Free energy of the spin-½ Heisenberg ferromagnet in a field on the hexagonal diamond lattice at T = 4

The infinite hexagonal diamond lattice has sites A, B, C and D in each cell (x,y,z). The bonds are A–B, A–B(−1,0,0), A–B(0,−1,0), A–D(0,0,−1), B–C, C–D, C–D(1,0,0), C–D(0,1,0) and their translates, where a bare letter means cell 0. Each site has Pauli matrices σ = (X, Y, Z), and H is the sum of −σᵢ·σⱼ over bonds and −4 Zᵢ over sites. Bound f = −T ln tr e^(−H/T) per site.

Bounds are rounded outwards (lower ones down, upper ones up). Gaps and their scale Δ come from the printed numbers, and Δ is rounded up.

Cover the lattice with copies of a tile of N sites. The product of their Gibbs states gives Nf ≤ −T ln tr e^(−H_tile/T) + ⟨cut bonds⟩ (Gibbs–Bogoliubov). For a lower bound, put bonds related by H's symmetries in one class, and divide each coupling in the tile by the share of its class that the tiles keep. H is then the mean of that tiling's symmetric images, and as f is concave in H, Nf is at least the scaled tile's free energy.

The tile 1 = A, 2 = B, 3 = C, 4 = D has these levels, with Sᶻ = ΣZᵢ/2.
total spin 0: 3 − 2√3, 3 + 2√3
total spin 1: 1 − 2√2, 1, 1 + 2√2
total spin 2: −3
These are without the field, which adds −8 Sᶻ.
The trace is e^(19/4) + e^(11/4) + e^(2.46) + e^(7/4) + e^(1.04) + … ≈ 158.37, and the cut bonds add −3.5018, so f ≤ −5.9403. Scaling 1–2, 3–4 by 3 and 2–3 by 2 makes the trace e^(6) + e^(4) + e^(3.30) + e^(2) + e^(1.30) + … ≈ 503.82, so f ≥ −6.2223.

These are the bounds from the most compact tiles found, with times that leave out that search.
N | bonds kept | f ≥ | f ≤ | time
4 | 3 of 8 | −6.2223 | −5.9403 | 0.03 s
8 | 8 of 16 | −6.1836 | −5.9976 | 0.07 s
12 | 15 of 24 | −6.1581 | −6.0521 | 5 s

Now order the sites by z, then y, then x, then letter. Give each a shield, a few earlier sites, and let h be its bonds to earlier sites plus its field. By strong subadditivity, f is at least the mean over sites of ⟨h⟩ − T[S(site and shield) − S(shield)]. Each term alone is at least −T ln λmax(R), where R is e^(−h/T) traced over the site.
A has the earlier neighbours B(−1,0,0), B(0,−1,0), D(0,0,−1), and R has eigenvalues 2.438, 2.742 (×2), 3.506, 3.857 (×2), 4.747, 6.178. Its shield then grows by D(0,1,−1).
B has the earlier neighbour A, and R has eigenvalues 2.742, 3.857. Its shield then grows by D(0,1,−1), B(1,−1,0), D(1,0,−1).
C has the earlier neighbour B, and R has eigenvalues 2.742, 3.857. Its shield then grows by C(−1,0,0), C(1,−1,0), C(0,−1,0).
D has the earlier neighbours C, C(−1,0,0), C(0,−1,0), and R has eigenvalues 2.438, 2.742 (×2), 3.506, 3.857 (×2), 4.747, 6.178. Its shield then grows by D(−1,0,0).
So −ln(6.178 × 3.857 × 3.857 × 6.178) gives f ≥ −6.35. The Markov entropy decomposition instead minimizes that mean over density matrices that agree wherever their images under H's symmetries overlap, with shields grown to k sites. Its gap to the best tiling's f ≤ −6.0521 is given relative to Δ = 3.36, the most that the best lower bound lets f lie below −T ln 2.
k | unknown averages | f ≥ | gap/Δ | time
1 | 34 | −6.1553 | 3.1% | 0.5 s
2 | 44 | −6.1343 | 2.4% | 0.5 s
3 | 92 | −6.1313 | 2.4% | 0.7 s
4 | 423 | −6.1259 | 2.2% | 3 s

These are some uncertified averages in the density matrices that attain those bounds, with a dash where none of them holds the sites.
average | k = 1 | k = 2 | k = 4
⟨XX⟩ on A, B | 0.049 | 0.037 | 0.030
⟨ZZ⟩ on A, B | 0.849 | 0.868 | 0.875
⟨XX⟩ on A, D(0,0,−1) | 0.047 | 0.037 | 0.030
⟨ZZ⟩ on A, D(0,0,−1) | 0.849 | 0.868 | 0.876
⟨Z⟩ on A | 0.918 | 0.929 | 0.934
⟨ZZ⟩ on B(−1,0,0), B(0,−1,0) | 0.848 | 0.866 | 0.872
⟨ZZ⟩ on B(−1,0,0), D(0,0,−1) | 0.849 | 0.866 | 0.872
⟨ZZ⟩ on A, D(0,1,−1) | – | 0.864 | 0.872

For comparison, the high-temperature series −T ln 2 − 11T⁻¹ − 30T⁻² − (217/6)T⁻³ is no bound. It is set beside the bounds on f here.
T | k = 3 ≥ | tiles ≤ | series
16 | −11.901 | −11.832 | −11.904
8 | −7.338 | −7.220 | −7.460
4 | −6.132 | −6.052 | −7.963
2 | −6.005 | −5.995 | −18.907
1 | −6.001 | −5.999 | −77.860